The best shape of cluster for the spinless t–V model on the frustrated diamond chain at n = 1/2

Spinless fermions move on an infinite one-dimensional lattice with sites A, B and C in each cell. Each cell's bonds, with the far end's cell offset in brackets, are of two types:
  α (sides): A–B, A–C, B–A(1), C–A(1), with t = 1
  β (short diagonals): B–C, with t = −1
Coordination numbers are 4 for A, and 3 for B and C.

  H = Σ_bonds [−t T_ij + V q_i q_j],

with T_ij = c†_i c_j + h.c. and q_i = n_i − ½. Here V = 4. There are n = 1/2 fermions per site, or 3/2 per cell, and e is the ground-state energy per site.

Which of these clusters of nine sites gives the highest lower bound on e? Sites are named by position, so B1 is site B of cell 1.
  (a) A0 B0 A1 B1 A2 B2 A3 B3 C3
  (b) A0 B0 C0 A1 B1 A2 B2 A3 B3
  (c) B0 C0 A1 B1 A2 B2 A3 B3 C3
  (d) B0 C0 A1 B1 A2 B2 C2 A3 B3
  (e) B0 C0 A1 B1 C1 A2 B2 A3 B3
  (f) A0 B0 C0 A1 B1 A2 B2 C2 A3
  (g) A0 B0 C0 A1 B1 C1 A2 B2 A3
  (h) B0 A1 B1 C1 A2 B2 C2 A3 B3
  (i) A0 B0 C0 A1 B1 C1 A2 B2 C2

Bounds are rounded outwards (lower ones down, upper ones up), and a tiny safety margin can shift even round values. Gaps come from the printed numbers.

Averaging a ground state over the lattice's symmetries keeps its energy and gives equivalent terms equal means. The equivalent sites are B ~ C. So if a cluster operator h has the same total coefficient, for each type of term, as one cell of H − μ Σ q_i, then 3e = ⟨h⟩, which is at least the lowest level λ of h over all sectors of particle number. Each bound has its own best μ, and a cluster's means refer to a mixture of the lowest states of h with the right density. A cell has four α bonds and one β bond, so with the sites numbered as listed, equal weights are:
cluster | bonds | shape | weight of a bond (α, β) | of a site (A, B)
(a) | α 12 23 34 45 56 67 78 79, β 89 | triangle, six dangling sites | 1/2, 1 | 1/4, 2/5
(b) | α 12 13 24 34 45 56 67 78 89, β 23 | two triangles, five dangling sites | 4/9, 1 | 1/4, 2/5
(c) | α 13 23 34 45 56 67 78 79, β 12 89 | two triangles | 1/2, 1/2 | 1/3, 1/3
(d) | α 13 23 34 45 56 57 68 78 89, β 12 67 | three triangles, one dangling site | 4/9, 1/2 | 1/3, 1/3
(e) | α 13 23 34 35 46 56 67 78 89, β 12 45 | three triangles, three dangling sites | 4/9, 1/2 | 1/3, 1/3
(f) | α 12 13 24 34 45 56 67 68 79 89, β 23 78 | four triangles | 2/5, 1/2 | 1/4, 2/5
(g) | α 12 13 24 34 45 46 57 67 78 89, β 23 56 | four triangles, two dangling sites | 2/5, 1/2 | 1/4, 2/5
(h) | α 12 23 24 35 45 56 57 68 78 89, β 34 67 | four triangles, two dangling sites | 2/5, 1/2 | 1/3, 1/3
(i) | α 12 13 24 34 45 46 57 67 78 79, β 23 56 89 | five triangles | 2/5, 1/3 | 1/3, 1/3

Upper bounds come from trial states. Uncorrelated sites, filled at random, have energy 0. A Hartree–Fock state in a doubled cell (densities that differ by up to 0.10 on equivalent sites) gives e ≤ −1.1544. Matrix-product states of bond dimension 16 and 40 give e ≤ −1.1659 and −1.1660. Large domains of trial states with densities 1/3 and 2/3 give e ≤ −1.2058. A gap is the distance from a lower bound to −1.2058, relative to the energy 1.2058 gained over the uncorrelated sites.

Each bound is at its best μ. N lists the particle numbers in one optimal mixture, with uncertified probabilities.
cluster | equal weights | optimized weights | gap | N | seconds
(a) | −2.0100 | −1.4323 | 19% | 2 (0.013), 3 (0.196), 4 (0.134), 5 (0.541), 6 (0.115), others (0.001) | 0.8
(b) | −1.7403 | −1.3595 | 13% | 3 (0.04), 4 (0.49), 5 (0.37), 6 (0.10) | 0.7
(c) | −1.6459 | −1.4323 | 19% | 3 (0.008), 4 (0.611), 5 (0.252), 6 (0.127), others (0.002) | 0.3
(d) | −1.5377 | −1.3401 | 11% | 3 (0.30), 4 (0.05), 5 (0.49), 6 (0.16) | 0.7
(e) | −1.5470 | −1.2843 | 6.5% | 3 (0.30), 4 (0.06), 5 (0.47), 6 (0.17) | 0.7
(f) | −1.4048 | −1.3523 | 12% | 4 (0.45), 5 (0.55) | 0.2
(g) | −1.4030 | −1.2742 | 5.7% | 3 (0.03), 4 (0.44), 5 (0.52), 6 (0.01) | 0.4
(h) | −1.4096 | −1.2733 | 5.6% | 3 (0.29), 4 (0.04), 5 (0.55), 6 (0.12) | 0.3
(i) | −1.3574 | −1.2648 | 4.9% | 3 (0.281), 4 (0.012), 5 (0.634), 6 (0.073) | 0.3

Cluster (i) is best either way. Reweighting helps (a) most, by 0.5777.

The weights of (c), at μ = −0.54, round to
  h = −2.75(T_13 + T_23 + T_78 + T_79)/4 − 1.25(T_34 + T_67)/2 + (T_12 + T_89)/2 + 14.44(q_1 q_3 + q_2 q_3 + q_7 q_8 + q_7 q_9)/4 + 1.56(q_3 q_4 + q_6 q_7)/2 + 4(q_1 q_2 + q_8 q_9)/2 + 0.54(q_3 + q_7)/2 + 1.63(q_1 + q_2 + q_8 + q_9)/4 − 0.55(q_4 + q_6)/2.
With 0, 1, 2, … fermions the lowest levels are about 4.19, −0.05, −4.295, −4.296, −4.297, −4.297, −4.298, −4.298, 0.76, 5.81. The proved minimum gives e ≥ −4.2977/3 ≥ −1.4326. A separate certificate, not shown, has less rounded coefficients, and its own minimum over all particle numbers gives −1.4323.

The weights of (h), at μ = −0.52, round to
  h = −0.12(T_12 + T_89)/2 − 1.08(T_23 + T_24 + T_68 + T_78)/4 − 2.8(T_35 + T_45 + T_56 + T_57)/4 + (T_34 + T_67)/2 + 0.1(q_1 q_2 + q_8 q_9)/2 + 2.67(q_2 q_3 + q_2 q_4 + q_6 q_8 + q_7 q_8)/4 + 13.23(q_3 q_5 + q_4 q_5 + q_5 q_6 + q_5 q_7)/4 + 4(q_3 q_4 + q_6 q_7)/2 + 0.18(q_2 + q_8)/2 + 0.34 q_5 − 0.06(q_1 + q_9)/2 + 1.1(q_3 + q_4 + q_6 + q_7)/4.
The levels are about 4.22, −2.49, −3.19, −3.819, −3.822, −3.823, −3.823, −3.26, −1.70, 5.78. The proved minimum gives e ≥ −3.8231/3 ≥ −1.2744. A separate certificate with less rounded coefficients gives −1.2733.

For (i), at μ = −0.52, h is the sum over rows of the coefficient times the average of the operators.
operators | equal share | mean at equal shares (uncertified) | optimized coefficient, rounded
T_ij on α bonds, total −4:
  T_12, T_13 | 1/5 | 0.50 | −0.38
  T_24, T_34 | 1/5 | 0.26 | −0.93
  T_45, T_46 | 1/5 | 0.23 | −1.33
  T_57, T_67 | 1/5 | 0.49 | −0.96
  T_78, T_79 | 1/5 | 0.27 | −0.4
T_ij on β bonds, total 1:
  T_23 | 1/3 | −0.08 | 0.28
  T_56 | 1/3 | −0.15 | 0.74
  T_89 | 1/3 | −0.93 | −0.02
q_i q_j on α bonds, total 16:
  q_1 q_2, q_1 q_3 | 1/5 | −0.19 | 0.15
  q_2 q_4, q_3 q_4 | 1/5 | −0.18 | 5.39
  q_4 q_5, q_4 q_6 | 1/5 | −0.17 | 4.59
  q_5 q_7, q_6 q_7 | 1/5 | −0.16 | 3.27
  q_7 q_8, q_7 q_9 | 1/5 | −0.02 | 2.6
q_i q_j on β bonds, total 4:
  q_2 q_3 | 1/3 | 0.14 | 1.29
  q_5 q_6 | 1/3 | 0.11 | 1.62
  q_8 q_9 | 1/3 | −0.22 | 1.09
q_i on A, total 0.52:
  q_1 | 1/3 | 0.05 | 0.01
  q_4 | 1/3 | 0.02 | 0.35
  q_7 | 1/3 | 0.08 | 0.16
q_i on B and C, total 1.04:
  q_2, q_3 | 1/3 | −0.04 | 0.6
  q_5, q_6 | 1/3 | −0.07 | 0.56
  q_8, q_9 | 1/3 | 0.03 | −0.12
The levels are about 4.22, −0.83, −3.68, −3.794, −3.802, −3.795, −3.792, −3.31, −0.14, 5.78. The proved minimum gives e ≥ −3.8016/3 = −1.2672. A separate certificate with less rounded coefficients gives −1.2648. Equal weights let ⟨T_23⟩ exceed ⟨T_89⟩ by 0.85, and the optimum brings both to about −0.38.

The gap 0.0590 of (i) splits among the terms of H by the difference of their uncertified means:
term | coefficient per site | mean in the bound | in the best trial state | part of the gap
T_ij on α bonds | −4/3 | 0.3490 | 0.2797 | 0.092
T_ij on β bonds | 1/3 | −0.3780 | −0.0294 | 0.116
q_i q_j on α bonds | 16/3 | −0.1362 | −0.2048 | −0.366
q_i q_j on β bonds | 4/3 | 0.0396 | 0.2020 | 0.217

Two shapes can share H, each adding its own λ. Pairing (i) with (a), (b), (c), (d), (e), (f), (g) or (h) gains nothing at this precision.

Result: −1.2648 ≤ e ≤ −1.2058, a gap of 4.9%. The lower bound comes from the separate certificate for cluster (i). The best single-domain mean-field energy found, −1.1544, is too high by 0.0514 to 0.1104.

With V tripled, the optimized bounds become (a) −3.1284, (b) −3.1137, (c) −3.1262, (d) −3.1108, (e) −3.0751, (f) −3.1116, (g) −3.0743, (h) −3.0743 and (i) −3.0737, so the lead is unchanged.